Certified correlations of the spin-(1, ½) Ising chain with a field along z

Each cell n ∈ ℤ has spins aₙ and bₙ of lengths 1 and ½ (ħ = 1), and

H = Σₙ [aˣₙbˣₙ + bˣₙaˣₙ₊₁ − 0.5 (aᶻₙ + bᶻₙ)].

Bound the mean of O = aᶻₙ, averaged over n, in every ground state, and then other correlations.

Bounds, including those on probabilities, are rounded outwards (lower ones down, upper ones up). Widths and probabilities come from the printed bounds.

The spectrum of O runs from −1 to 1. A matrix-product state of bond dimension χ = 8 has energy at most U = −1.15469 per cell. A ground state of H is a trial state for H + tΣₙO, so if that operator's energy is at least L(t), then t⟨O⟩ ≥ L(t) − U.

For t = 0.25, that operator is the sum of the translates of

K = aˣ₁bˣ₁ + bˣ₁aˣ₂ − 0.125 aᶻ₁ − 0.125 aᶻ₂ − 0.5 bᶻ₁.

The sectors of K begin at −1.0641 for even parity under Π(−1)^(s − m) and −1.062 for odd. So ⟨O⟩ ≥ (−1.065 + 1.15469)/0.25 ≥ 0.358.

For t = −0.25, take

K = 0.75 aˣ₁bˣ₁ + 0.25 aˣ₂bˣ₂ + bˣ₁aˣ₂ − 0.25 aᶻ₁ − 0.5 aᶻ₂ − 0.5 bᶻ₁.

The sectors of K begin at −1.307 for even parity and −1.307 for odd. So ⟨O⟩ ≤ (−1.307 + 1.15469)/(−0.25) ≤ 0.610.

Averaged over translations, any state's density matrix on the consecutive sites a₁, b₁, a₂, b₂, a₃, b₃ (written a₁…b₃) has equal marginals on its first and last four spins. Minimizing the energy over all such matrices, at round values of t picked with hindsight from the optimization below, gives:

t | L(t) | ⟨O⟩
−0.1 | −1.2069 | ≤ 0.523
−0.05 | −1.1802 | ≤ 0.511
−0.02 | −1.16498 | ≤ 0.515
0.01 | −1.15056 | ≥ 0.413
0.02 | −1.14591 | ≥ 0.439
0.05 | −1.1325 | ≥ 0.443

With t optimized for each side (in places only coarsely), and shown rounded, the interval closes as follows. Each row rests on separate certificates, which are not printed. Widths are fractions of the operator's spectral range.

best cluster tried of each length, by L(0) | L(0) | best t found (lower, upper) | ⟨O⟩ | width | time
a₁b₁a₂ | −1.166 | 0.145, −0.1719 | 0.386 to 0.675 | 14% | 0.05 s
a₁…b₂ | −1.1588 | 0.0944, −0.10 | 0.412 to 0.578 | 8.3% | 0.08 s
a₁…a₃ | −1.1560 | 0.054, −0.0565 | 0.435 to 0.529 | 4.7% | 0.3 s
a₁…b₃ | −1.15528 | 0.050, −0.038 | 0.444 to 0.508 | 3.2% | 2 s

Without any U, a₁…b₃ allows −1 to 1; with U = −1.1524 (χ = 1), 0.407 to 0.545.

The same method bounds other means. The last two columns, from the density matrix that gives L(0) and from the trial state, are uncertified.

operator | spectral range | proved on a₁…b₃ | width | at L(0) | trial state
aˣₙbˣₙ | 1 | −0.432 to −0.410 | 2.2% | −0.421 | −0.423
aᶻₙ | 2 | 0.444 to 0.508 | 3.2% | 0.477 | 0.471
bᶻₙ | 1 | 0.129 to 0.167 | 3.8% | 0.148 | 0.145
(aᶻₙ)² | 1 | 0.597 to 0.638 | 4.1% | 0.618 | 0.613
aᶻₙbᶻₙ | 1 | 0.072 to 0.108 | 3.6% | 0.090 | 0.084
aʸₙbʸₙ | 1 | 0.008 to 0.036 | 2.8% | 0.022 | 0.018
aˣₙaˣₙ₊₁ | 2 | 0.739 to 0.800 | 3.1% | 0.771 | 0.776
aᶻₙaᶻₙ₊₁ | 2 | 0.200 to 0.267 | 3.4% | 0.233 | 0.224
aʸₙaʸₙ₊₁ | 2 | −0.023 to 0.012 | 1.8% | −0.006 | −0.002

These averages over n have consequences. The spin aₙ has z component 0 with mean probability 36.2 to 40.3%. The sign of ⟨aʸₙaʸₙ₊₁⟩ stays open.